Weighted clusters for the spin-1/2 XXZ model on the trellis lattice with centred triangles, J = (1, 1, 1, 1, 1), Δ = 3

Spins 1/2 sit on the infinite trellis lattice with centred triangles. Its 2D cell has four sites (A1, A2, B1, B2), and A1(1,0) is A1 shifted by (1,0) cells. Each cell's eleven bonds form five symmetry classes:
class 1, J₁ = 1: A1–A1(1,0), A2–A2(1,0) (making chains)
class 2, J₂ = 1: A1–A2, A1–A2(1,0) (making chains)
class 3, J₃ = 1: A1–A2(0,1) (making dimers)
class 4, J₄ = 1: A1–B1, A2–B2 (spokes, making dimers)
class 5, J₅ = 1: A1–B2, A1–B2(1,0), A2–B1, A2–B1(−1,0) (spokes, making chains)
H = Σ J (SˣᵢSˣⱼ + SʸᵢSʸⱼ + Δ SᶻᵢSᶻⱼ) counts each bond once, with Δ = 3 and ħ = 1. Bound the ground-state energy per site, e.

Bounds are rounded outwards (lower ones down, upper ones up). Gaps and percentages come from the printed numbers.

Let t₁, t₂, t₃, t₄, t₅ be the means of ⟨SˣSˣ + SʸSʸ⟩ over each class and z₁, z₂, z₃, z₄, z₅ those of ⟨SᶻSᶻ⟩ over each class. Then e = 0.5 t₁ + 0.5 t₂ + 0.25 t₃ + 0.5 t₄ + t₅ + 1.5 z₁ + 1.5 z₂ + 0.75 z₃ + 1.5 z₄ + 3z₅. One bond splits by its total Sᶻ, with levels −1.25, −0.25, 0.75. Term by term, e ≥ −(11/4) × 1.25 = −3.4375.

Any state bounds e from above. These repeat a unit along the given cell vectors, perhaps with commuting or disjoint gates on top, so that interval arithmetic can evaluate them on the infinite lattice.
optimized unit | repeated by | e ≤
eight unentangled spins | (2,0) (1,−1) | −0.9375 + 10⁻⁶
eight spins with 22 commuting gates exp(−iθSᶻSᶻ), one a bond, in local axes | (2,0) (1,−1) | −1.0059
one 16-site cluster | (3,−1) (1,1) | −0.9997
one 16-site cluster joined by three 4-site gates | (3,−1) (1,1) | −1.0087

For Anderson's cluster bound, spread one cell's total couplings, 2 for t₁, 2 for t₂, 1 for t₃, 2 for t₄, 4 for t₅, 6 for z₁, 6 for z₂, 3 for z₃, 6 for z₄ and 12 for z₅, over the matching terms in a cluster, to make an operator W. Averaged over its symmetry copies, ⟨W⟩ = 4e in the ground state, so e ≥ λ/4 for its lowest eigenvalue λ. The weights can be tuned, and other terms added with weights that cancel over equivalent places, since neither changes that average. These are five of 38 clusters tried with tuned weights, each the best trade-off of bound and simplicity in its size range, except IV, picked as a weaker contrast:
I, a triangle with four of its nine neighbours: A1, A2, B2, A1(−1,0), B1, A2(1,0), A2(0,1)
II, A1 with its eight neighbours: A1, B1, A2(0,1), A2, A2(1,0), B2, B2(1,0), A1(1,0), A1(−1,0)
III, A1 with its eight neighbours and three further sites: A1, B1, A2(0,1), B2(0,1), A2, A2(1,0), B2, B2(1,0), A1(1,0), A1(−1,0), B1(1,0), B1(−1,0)
IV, a square with eight of its 20 neighbours: A1, A1(1,0), A2(1,1), A2(0,1), B1(0,1), B2(1,0), A1(0,1), A2(1,0), B1, B1(1,0), B2(0,1), B2(1,1)
V, A1 with its eight neighbours and five further sites: A1, B1, A2(0,1), B2(0,1), A2, A2(1,0), B2, B2(1,0), A1(1,0), A1(−1,0), B1(1,0), B1(−1,0), A2(−1,0), A2(2,0)

The table has certified lower bounds on e, with the number of free weights in brackets. The gap is from a row's best bound to the best trial state's energy, relative to that energy's magnitude, 1.0087.
cluster | sites | bonds by class | equal weights | tuned weights | added pair terms | added four-site terms | gap | seconds
I | 7 | 2+3+1+2+4 | −1.1764 | −1.0931 (14) | −1.0913 (18) | −1.0717 (103) | 6.2% | 0.6
II | 9 | 3+4+1+3+6 | −1.1316 | −1.0503 (10) | −1.0468 (12) | not run | 3.8% | 0.6
III | 12 | 3+4+1+6+8 | −1.1326 | −1.0369 (16) | −1.0252 (30) | not run | 1.6% | 9
IV | 12 | 2+4+2+6+8 | −1.2707 | −1.0784 (4) | none free | not run | 6.9% | 1
V | 14 | 5+6+1+6+10 | −1.1131 | −1.0345 (22) | −1.0222 (46) | not run | 1.3% | 56
On V, tuned weights close 75% of the gap from −1.1131 and added pair terms 12%. The 9 sites of II beat the 12 of IV by 0.0316.

Number the sites of IV from 1 to 12. Each row's terms share its weight evenly.
for | terms | equal weight | mean in a ground state of that W | tuned weight
t₁ | 1–2, 3–4 | 2 | −0.365 | 2
t₂ | 1–8, 2–8, 3–7, 4–7 | 2 | −0.007 | 2
t₃ | 1–4, 2–3 | 1 | −0.129 | 1
t₄ | 1–9, 2–10, 3–12, 4–11 | 4/3 | −0.026 | 1.72
t₄ | 5–7, 6–8 | 2/3 | −0.088 | 0.28
t₅ | 1–6, 2–6, 3–5, 4–5 | 2 | −0.012 | 2.98
t₅ | 7–11, 7–12, 8–9, 8–10 | 2 | −0.184 | 1.02
z₁ | 1–2, 3–4 | 6 | −0.235 | 6
z₂ | 1–8, 2–8, 3–7, 4–7 | 6 | 0.001 | 6
z₃ | 1–4, 2–3 | 3 | −0.161 | 3
z₄ | 1–9, 2–10, 3–12, 4–11 | 4 | −0.013 | 3.7
z₄ | 5–7, 6–8 | 2 | −0.209 | 2.3
z₅ | 1–6, 2–6, 3–5, 4–5 | 6 | −0.004 | 9.6
z₅ | 7–11, 7–12, 8–9, 8–10 | 6 | −0.225 | 2.4
Equal weights let z₅ be −0.225 on 7–11 but −0.004 on the equivalent 1–6. Tuning gives these two terms the weights 0.60 and 2.4, and both means become −0.022 in a mixture of the tuned W's lowest states. For total Sᶻ = 0, 1, 2, 3, 4, W's lowest levels are −4.3134, −4.2104, −4.1493, −2.9431, −1.6906, and no other sector goes below the least of them. With these rounded weights, interval Cholesky factorization proves W ≥ −4.3134, so e ≥ −1.0784.

The best lower bound is the table's entry for V with added pair terms, whose certificate isn't printed. So −1.0222 ≤ e ≤ −1.0087, which is 0.0712 to 0.0847 below the unentangled state's −0.9375. Diagonalizing 16 sites with periods (3,−1) (1,1) gives an uncertified −1.0107.
uncertified mean | optimum of cluster V | best trial state | difference × coefficient in e
t₁ | −0.0549 | −0.0474 | 0.0038
t₂ | −0.0057 | −0.0082 | −0.0013
t₃ | −0.0857 | −0.0412 | 0.0111
t₄ | −0.1265 | −0.1003 | 0.0131
t₅ | −0.0580 | −0.0462 | 0.0118
z₁ | −0.2084 | −0.2245 | −0.0242
z₂ | 0.0030 | −0.0004 | −0.0051
z₃ | −0.2177 | −0.2242 | −0.0049
z₄ | −0.2247 | −0.2360 | −0.0170
z₅ | −0.0136 | −0.0050 | 0.0258
The last column adds up to 0.0131, which differs from cluster V's gap of 0.0135 owing to rounding.

Retuning cluster III, without added terms, at other values of Δ gives these bounds, beside some of its uncertified means:
Δ | e ≥ | z₁ | z₂ | z₃ | z₄ | z₅
0 | −0.4070 | −0.04 | 0.002 | −0.07 | −0.08 | −0.03
1 | −0.5497 | −0.06 | 0.01 | −0.12 | −0.13 | −0.06
2 | −0.7685 | −0.16 | 0.003 | −0.19 | −0.19 | −0.03
4 | −1.3262 | −0.23 | −0.0002 | −0.23 | −0.23 | −0.01
5 | −1.6243 | −0.24 | −0.0003 | −0.24 | −0.24 | −0.005
7 | −2.2325 | −0.24 | −0.0002 | −0.24 | −0.24 | −0.002
Used as a trial state at another Δ, the original ground state has energy e + (0.5 z₁ + 0.5 z₂ + 0.25 z₃ + 0.5 z₄ + z₅)(Δ − 3), which can't be below that row's bound. Since e ≤ −1.0087, Δ = 7 gives 0.5 z₁ + 0.5 z₂ + 0.25 z₃ + 0.5 z₄ + z₅ ≥ (−2.2325 + 1.0087)/4 ≥ −0.306 and Δ = 2 gives 0.5 z₁ + 0.5 z₂ + 0.25 z₃ + 0.5 z₄ + z₅ ≤ (−0.7685 + 1.0087)/(−1) ≤ −0.240.